Spin conditions in density-matrix bounds: NaNH, (3e, 5o)

The model geometry is Cs, with these bond lengths in Å: Na–N 2.15; N–H 1.04. Angle: H–N–Na 122°. H is the Coulomb Hamiltonian of 3 electrons in the 5 natural orbitals of a ²A″ CASSCF/def2-SVP solution, with 8 inner orbitals (7 a′, 1 a″) kept full. This finite model is defined by its integrals in double precision, and its lower bounds say nothing about the continuum.

Orbitals (Cs labels; main atomic weights; outer means beyond the valence shells):
1 (a′): σ(Na–N); N 2p 79%, Na 3s 11%
2 (a″): N 2pπ
3 (a′): σ*(Na–N); Na 3s 41%, Na 3p 11%, non-valence 34%
4 (a″): partly outer N p
5 (a′): outer N d

The determinant Φ with occupations |21000⟩ and unpaired spins up lies at −216.6949 hartree. E is H's lowest doublet eigenvalue, in millihartree (mEh) from there, and −E will be called the correlation energy. How much does each way of imposing the spin tighten the lower bound, and can the bounds order the doublet and the quartet of this H?

Energy bounds are rounded outwards (lower ones down, upper ones up). The gaps and percentages that follow come from the printed numbers, and are rounded up where marked ≤.

⟨H⟩ is linear in the one- and two-electron density matrices (the moments), so its minimum under conditions that every state obeys is a lower bound, here certified in interval arithmetic. The minimizing moments are called the optimum. With annihilators a, occupations n = a†a and their total N, ⟨B†B⟩ ≥ 0 for any linear combination B of monomials aa (D), a†a† (Q) or a†a (G). For aaa (T1) or a†aa (T2), the three-electron terms cancel in ⟨B†B + BB†⟩ ≥ 0. T2′ is ⟨B†B + CC†⟩ ≥ 0, where C is of type a†aa and B adds single annihilators to it.

Full CI (20 ²A″ functions) gives a state Ψ with the leading weights |21000⟩ 0.976, |01200⟩ 0.014, |10110⟩ 0.0075, |11100⟩ 0.0017, |01002⟩ 0.00061 and occupations 1.961, 0.993, 0.037, 0.008, 0.001. Ψ proves E ≤ −32.711 and is numerically exact, so a lower bound's gap to that is its own slack. The lowest quartet (⁴A″, led by |11100⟩ 0.995, |11001⟩ 0.0025) is at most 333.636.

With only ⟨X(N − 3)⟩ = 0, for X = 1 or a†a, every spin is admitted. ⟨X(S_z − 1/2)⟩ = 0 admits every S ≥ 1/2. ⟨S²⟩ = 3/4 can also be put on spin-averaged moments. One can also fix ⟨S²⟩ together with any S_z of the doublet. In the top component, S_z = 1/2, which is Ψ's and has 2 ↑ and 1 ↓ electrons, ⟨S₋S₊⟩ = 3/4 − 1/2×3/2 = 0, so ⟨XS₊⟩ = 0 as well.

Lower bounds on E, with gaps over the correlation energy:
imposed | moments | DQG | DQG+T1 | DQG+T1+T2′ | seconds | ⟨S²⟩ at DQG
no spin | 106 | −35.16 (7.5%) | −34.174 (4.5%) | −32.747 (0.11%) | 0.04/0.06/0.2 | 0.75
S², averaged | 106 | −35.15 (7.5%) | −33.941 (3.8%) | −32.747 (0.11%) | 0.04/0.06/0.2 | 0.75
S_z = 1/2 alone | 249 | −33.039 (1.0%) | −32.722 (0.034%) | −32.712 (≤ 0.0031%) | 0.09/0.1/0.6 | 0.75
S², S_z = 1/2, S₊ | 249 | −33.037 (1.0%) | −32.721 (0.031%) | −32.712 (≤ 0.0031%) | 0.08/0.2/0.5 | 0.75

The top component closes 87% of the averaged DQG gap.

Even in the top component, the DQG optimum violates T1, for example on orbitals 1 [σ(Na–N)], 2 [N 2pπ], 3 [σ*(Na–N)] and 4 [partly outer N p]. Take B₁ = a₄↑a₃↓a₃↑, B₂ = a₃↑a₂↑a₁↓ and B₃ = a₃↓a₂↑a₁↑ (braces are anticommutators).
rounded mean of | Ψ | DQG
{B₁†, B₁} = n₃↑n₃↓n₄↑ + (1−n₃↑)(1−n₃↓)(1−n₄↑) = 1 − n₃↑ − n₃↓ − n₄↑ + n₃↑n₃↓ + n₃↑n₄↑ + n₃↓n₄↑ | 0.97658 | 0.97621
{B₂†, B₂} = n₁↓n₂↑n₃↑ + (1−n₁↓)(1−n₂↑)(1−n₃↑) | 0.00493 | 0.00501
{B₃†, B₃} = n₁↑n₂↑n₃↓ + (1−n₁↑)(1−n₂↑)(1−n₃↓) | 0.00292 | 0.00308
{B₁†, B₂} = [n₃↑ + (1−n₃↑)]a†₃↓a†₄↑a₂↑a₁↓ = a†₃↓a†₄↑a₂↑a₁↓ | −0.06701 | −0.06894
{B₁†, B₃} = −[n₃↓ + (1−n₃↓)]a†₃↑a†₄↑a₂↑a₁↑ = −a†₃↑a†₄↑a₂↑a₁↑ | 0.05014 | 0.05255
{B₂†, B₃} = [n₂↑ + (1−n₂↑)]a†₁↓a†₃↑a₃↓a₁↑ = a†₁↓a†₃↑a₃↓a₁↑ | −0.00316 | −0.00320
For B = B₁ + 8B₂ − 7B₃, the last column gives ⟨B†B + BB†⟩ = 0.97621 + 64×0.00501 + 49×0.00308 − 16×0.06894 − 14×0.05255 + 112×0.00320 = −0.03257, against 0.01498 in Ψ. Alone, this 3×3 block gives E ≥ −32.952, closing 26% of the gap.

There too, the DQG optimum violates T2, for example on orbitals 1 [σ(Na–N)], 2 [N 2pπ], 3 [σ*(Na–N)] and 4 [partly outer N p]. Take B₁ = a†₃↓a₂↑a₁↑, B₂ = a†₁↓a₄↑a₁↑ and B₃ = a†₃↓a₄↑a₃↑.
rounded mean of | Ψ | DQG
{B₁†, B₁} = n₁↑n₂↑(1−n₃↓) + (1−n₁↑)(1−n₂↑)n₃↓ = n₃↓ + n₁↑n₂↑ − n₁↑n₃↓ − n₂↑n₃↓ | 0.97589 | 0.97562
{B₂†, B₂} = n₁↑(1−n₁↓)n₄↑ + (1−n₁↑)n₁↓(1−n₄↑) | 0.00488 | 0.00494
{B₃†, B₃} = n₃↑(1−n₃↓)n₄↑ + (1−n₃↑)n₃↓(1−n₄↑) | 0.00292 | 0.00296
{B₁†, B₂} = −[n₁↑ + (1−n₁↑)]a†₁↓a†₂↑a₄↑a₃↓ = −a†₁↓a†₂↑a₄↑a₃↓ | 0.06701 | 0.06894
{B₁†, B₃} = [(1−n₃↓) + n₃↓]a†₁↑a†₂↑a₄↑a₃↑ = a†₁↑a†₂↑a₄↑a₃↑ | −0.05014 | −0.05255
{B₂†, B₃} = [n₄↑ + (1−n₄↑)]a†₁↑a†₃↓a₃↑a₁↓ = a†₁↑a†₃↓a₃↑a₁↓ | −0.00316 | −0.00320
For B = B₁ − 8B₂ + 8B₃, the last column gives ⟨B†B + BB†⟩ = 0.97562 + 64×0.00494 + 64×0.00296 − 16×0.06894 − 16×0.05255 + 128×0.00320 = −0.05302, against 0.00517 in Ψ. Alone, this 3×3 block gives E ≥ −32.870, closing 51% of the gap.

With averaged moments, the DQG optimum violates T1, for example on orbitals 1 [σ(Na–N)], 2 [N 2pπ] and 3 [σ*(Na–N)]. Take B₁ = a₃↑a₂↓a₂↑ and B₂ = a₃↑a₁↓a₁↑.
rounded mean of | averaged Ψ | DQG
{B₁†, B₁} = n₂↑n₂↓n₃↑ + (1−n₂↑)(1−n₂↓)(1−n₃↑) = 1 − n₂↑ − n₂↓ − n₃↑ + n₂↑n₂↓ + n₂↑n₃↑ + n₂↓n₃↑ | 0.0038 | 0.0043
{B₂†, B₂} = n₁↑n₁↓n₃↑ + (1−n₁↑)(1−n₁↓)(1−n₃↑) | 0.0009 | 0.0016
{B₁†, B₂} = [n₃↑ + (1−n₃↑)]a†₂↑a†₂↓a₁↓a₁↑ = a†₂↑a†₂↓a₁↓a₁↑ | 0.0000 | −0.0048
In the last column the cross term's size exceeds the Cauchy–Schwarz limit √(0.0043×0.0016) = 0.0026. For B = B₁ + B₂, ⟨B†B + BB†⟩ = 0.0043 + 0.0016 − 2×0.0048 = −0.0037, against 0.0047 in the averaged Ψ.

The quartet is bounded with averaged moments and ⟨S²⟩ = 15/4. With the top component's bounds and the two trial energies, that encloses its height above the doublet.
conditions | quartet ≥ | at least | at most
DQG | 333.635 | 333.635 − (−32.711) = 366.346 | 333.636 − (−33.037) = 366.673
DQG+T1 | 333.635 | 333.635 − (−32.711) = 366.346 | 333.636 − (−32.721) = 366.357
DQG+T1+T2′ | 333.635 | 333.635 − (−32.711) = 366.346 | 333.636 − (−32.712) = 366.348
DQG proves that the doublet is the lower of the two in these orbitals, and the last rung pins the splitting to a width of 0.002, or 0.00055% of the trial energies' difference.